First hole band in a continuum model of twisted bilayer WS₂ at 3°

Take a moiré period of 6.1 nm and a mass of 0.4 mₑ, rounded so that a wave p = (h, j), in reciprocal vectors 60° apart, costs 135|p|² = 135(h² + hj + j²) meV. Summing over g = (1, 0), (−1, 1), (0, −1), and with illustrative couplings, one valley's holes see −10 Σ cos(g·r + 50°) in layer 1 and −10 Σ cos(g·r − 50°) in layer 2. Tunnelling out of layer 2 multiplies by −13 Σ exp(iq·r), over q = (−1/3, −1/3), (2/3, −1/3), (−1/3, 2/3). Bloch vector k has p = k + G + K in layer 1 and k + G − K in layer 2, with K = (1/3, 1/3). G is any reciprocal vector. With bands E₁(k) ≤ E₂(k) ≤ …, bound the first one's width W and the gap Δ = min E₂ − max E₁, and test whether the band is topological.

Bounds not marked as approximate are rounded outwards (lower ones down, upper ones up), scaled squared distances up and margins down. Percentages and bounds on W and Δ come from the printed numbers.

The potential is at least −19.3 and the tunnelling at most 39 in norm, so H ≥ 135|p|² − 58.3. Using that on the waves beyond a cutoff, in the Schur complement, gives a lower matrix to set against Ritz's. At Γ and ±K, combine each wave with its turns by 120°, which takes (1, 0) to (−1, 1), and by 240°, weighted by 1, ωᵐ and ω²ᵐ, with ω = exp(2πi/3). H conserves this rotation index m, and the waves with |p|² ≤ 1/3 give these small matrices:

k | m | layer: diagonal entry | size of coupling | lowest level ≤ | with more waves
Γ | 0 | 1: 45 − 10 cos 50° ≈ 38.57; 2: 45 − 10 cos 50° ≈ 38.57 | 26 | 12.6 | [10.1, 10.2]
Γ | 1 | 1: 45 − 10 cos 170° ≈ 54.85; 2: 45 − 10 cos 170° ≈ 54.85 | 13 | 41.9 | [37.9, 38.0]
Γ | 2 | 1: 45 − 10 cos 290° ≈ 41.58; 2: 45 − 10 cos 290° ≈ 41.58 | 13 | 28.6 | [27.7, 27.8]
K | 0 | 1: 45 − 10 cos 50° ≈ 38.57; 2: 0 | 13√3 | −10.3 | [−12.6, −12.5]
K | 1 | 1: 45 − 10 cos 290° ≈ 41.58 | – | 41.6 | [37.8, 37.9]
K | 2 | 1: 45 − 10 cos 170° ≈ 54.85 | – | 54.9 | [49.2, 49.3]

Inversion with the layers swapped gives −K the levels of K, with the same m. In the whole zone |k| ≤ 1/√3, and one lower matrix serves for all levels below 39 if the omitted waves lie higher:

waves | omitted waves at least | upper − lower for E₁ and E₂ at the corners
24 | 135(√(13/3) − 1/√3)² − 58.3 ≈ 247 | up to about 0.13
42 | 135(√(19/3) − 1/√3)² − 58.3 ≈ 449 | up to about 0.00099

The symmetry k → −k, the rotations and a mirror with complex conjugation leave 1/12 of the zone, a triangle with corners Γ = (0, 0), M = (1/2, 0) and K = (1/3, 1/3). Cut it into cells, and let μ ≤ E₁ be the lower matrix's least eigenvalue. For any point c, μ − 135|k − c|² is concave in k, so its least value at the corners bounds the whole cell. With rounded entries, four triangles give E₁ ≥ −13.3:

corners | μ there | c | 135 × squared distance to c | least difference
Γ, M, (1/6, 1/6) | 10.1, −9.3, −4.9 | (0.39, 0) | 20.6, 1.7, 5.5 | −11.0
(1/6, 1/6), (1/3, 1/12), K | −4.9, −8.1, −12.6 | (0.33, 0.28) | 7.9, 5.2, 0.5 | −13.3
(1/3, 1/12), (5/12, 1/6), K | −8.1, −11.1, −12.6 | (0.33, 0.28) | 5.2, 1.5, 0.5 | −13.3
(1/3, 1/12), M, (5/12, 1/6) | −8.1, −9.3, −11.1 | (0.43, 0.14) | 2.5, 2.0, 0.1 | −11.3

From above, freeze each cell's lowest state at its centre. Its energy is convex in k, so the corners prove E₁ ≤ 15.0:

corners | frozen state's energy there
Γ, (1/4, 0), (1/12, 1/12) | 15.0, −0.2, 4.7
(1/12, 1/12), (1/4, 0), (1/6, 1/6) | 4.7, −0.7, −3.8
(1/6, 1/6), M, K | −3.6, −5.4, −10.5
(1/4, 0), M, (1/6, 1/6) | −1.5, −7.9, −2.3

E₂ is bounded from below like E₁, after adding to the lower matrix a large multiple of the projector on the centre's lowest state, which has rank one. Conversely, E₁ ≤ −12.5017 at K, E₁ ≥ 10.1002 at Γ and E₂ ≤ 19.1317 at M, so Δ ≤ 9.0315 and W ≥ 22.6019. The slack is the distance to that, as a share of it. Now bisect the worst cell repeatedly, each half keeping its parent's bound if that is better. Here the corner values and distances aren't rounded.

triangles, at most | min E₁ ≥ | max E₁ ≤ | min E₂ ≥ | W ≤ | slack | time
4 | −13.0 | 15.0 | 16.5 | 28.0 | 24% | 0.1 s
16 | −12.5072 | 10.1026 | 19.1117 | 22.6098 | 0.035% | 0.5 s

So 22.6019 ≤ W ≤ 22.6098 and 9.0091 ≤ Δ ≤ 9.0315 meV. The band is isolated, with Δ/W ≥ 0.39, and has m = 0, 0 and 0 at Γ, K and −K. Up to sign, their sum is the Chern number modulo 3, so that is a multiple of 3, perhaps zero.

As the phase varies from its 50°, these are the lowest state's m and the least margin by which it lies below the next:

phase | Γ | K | −K
10° | 0, by 27 | 0, by 57 | 0, by 57
40° | 0, by 20 | 0, by 52 | 0, by 52
70° | 0, by 11 | 0, by 46 | 0, by 46
100° | 0, by 2.5 | 0, by 41 | 0, by 41
130° | 2, by 3.0 | 0, by 40 | 0, by 40
160° | 2, by 4.1 | 0, by 42 | 0, by 42

So bands 1 and 2 touch at Γ between 100 and 130°.